A two-dimensional donor at the focus of a hard ellipse

Let r₁ and r₂ be the distances from z = −1 and z = 1 on the axis. An electron is kept to r₁ + r₂ < 3, with ψ = 0 on the boundary and H = −½∇² − 1/r₂, in effective atomic units. Enclose E, the lowest level that is even in y, in the continuum (y, z) plane.

Bounds are rounded outwards (lower ones down, upper ones up), as are the least and greatest ratios before they are added. Gaps come from the printed numbers.

Removing the wall gives E ≥ −2. The disc of radius 0.5 about the nucleus fits inside, so a local-energy bound in it gives E ≤ 3.908. The disc of radius 2.5 contains the cavity, so a local-energy bound in it gives E ≥ −1.997.

With ξ, η = (r₁ ± r₂)/2 and ψ = f(ξ)g(η), 2r₁r₂(H − ε)ψ/ψ = α(ξ) + β(η), where
  αf = (1 − ξ²)f″ − ξf′ − (2εξ² + 2ξ)f,
  βg = (η² − 1)g″ + ηg′ + (2εη² − 2η)g.
For positive f and g that vanish at the wall, min α + min β ≥ 0 proves E ≥ ε, and max α + max β ≤ 0 proves E ≤ ε, since (H − ε)ψ/ψ then has one sign (Barta). Put ξ = 1 + ½t in f and η = 1 − 2t in g, with derivatives in t from now on. When a quotient's numerator and denominator are expanded in t^j(1 − t)^(n − j), it is a weighted mean of the ratios of their coefficients.

At ε = −1:
  αf = −(4t + t²)f″ − (2 + t)f′ + (t + ½t²)f, and a finite α needs f″(1) = −(3/5)f′(1),
  f = (1 − t)(14 − 5t + t²) = 14 − 19t + 6t² − t³,
  α = (38 − t − 7t² − 1.5t³ + ½t⁴)/(14 − 5t + t²),
  with ratios 38/14 ≈ 2.7143, 151/51 ≈ 2.9608, 218/70 ≈ 3.1143, 133.5/43 ≈ 3.1047, 29/10 ≈ 2.9000.
  βg = −(t − t²)g″ − (0.5 − t)g′ − (4 − 12t + 8t²)g,
  g = 24 − 62t + 67t² − 36t³ + 8t⁴,
  β = (−65 + 273t − 666t² + 1008t³ − 872t⁴ + 384t⁵ − 64t⁶)/(24 − 62t + 67t² − 36t³ + 8t⁴),
  with ratios −65/24 ≈ −2.7083, −117/82 ≈ −1.4268, −276/117 ≈ −2.3590, −226/92 ≈ −2.4565, −89/42 ≈ −2.1190, −25/10 ≈ −2.5000, −2/1 ≈ −2.0000.
Since 2.714 − 2.709 > 0, E ≥ −1.

At ε = −0.2:
  αf = −(4t + t²)f″ − (2 + t)f′ − (1.6 + 0.6t − 0.1t²)f,
  f = (1 − t)(14 − 5t + t²) = 14 − 19t + 6t² − t³,
  α = (15.6 − 15.4t − 6.2t² − 1.1t³ + 0.1t⁴)/(14 − 5t + t²),
  with ratios 15.6/14 ≈ 1.114, 47/51 ≈ 0.922, 41.2/70 ≈ 0.589, 2.7/43 ≈ 0.063, −7/10 ≈ −0.700.
  βg = −(t − t²)g″ − (0.5 − t)g′ − (2.4 − 5.6t + 1.6t²)g,
  g = 20 − 41t + 34t² − 15t³ + 3t⁴,
  β = (−27.5 + 67.4t − 94.7t² + 115t³ − 97.6t⁴ + 40.8t⁵ − 4.8t⁶)/(20 − 41t + 34t² − 15t³ + 3t⁴),
  with ratios −27.5/20 ≈ −1.375, −97.6/79 ≈ −1.235, −170.2/129 ≈ −1.319, −139.8/111 ≈ −1.259, −59.3/52 ≈ −1.140, −16.2/12 ≈ −1.350, −1.4/1 ≈ −1.400.
Since 1.12 − 1.14 < 0, E ≤ −0.2.

Polynomials fitted to flatten α and β do better, and are checked exactly. Numerical solutions guide the fits and each ε. The ranges are taken at ε ≈ E, and gaps are relative to the free level's binding 2. Degree 2 gave no enclosure.
degree | range of α | range of β | lower | upper | relative gap | seconds
3 | 0.17 | 0.44 | −1.4 | −0.1 | 0.65 | 0.2
4 | 0.0083 | 0.090 | −0.66 | −0.53 | 0.065 | 0.1
6 | 8.9e-6 | 0.0015 | −0.5951 | −0.5932 | 9.5e-4 | 0.1
8 | 4.4e-9 | 1.1e-5 | −0.594138 | −0.594124 | 7.0e-6 | 0.2
11 | 2.0e-14 | 2.7e-9 | −0.5941311228 | −0.5941311195 | 1.7e-9 | 0.2
α and β approach the separation constants 1.887 and −1.887 (uncertified).

Scaling the wall and both foci together:
focus's z | lower | upper
0.7 | 1.0076 | 1.0077
0.9 | −0.2223 | −0.2222
1 | −0.5942 | −0.5941
1.4 | −1.4042 | −1.4041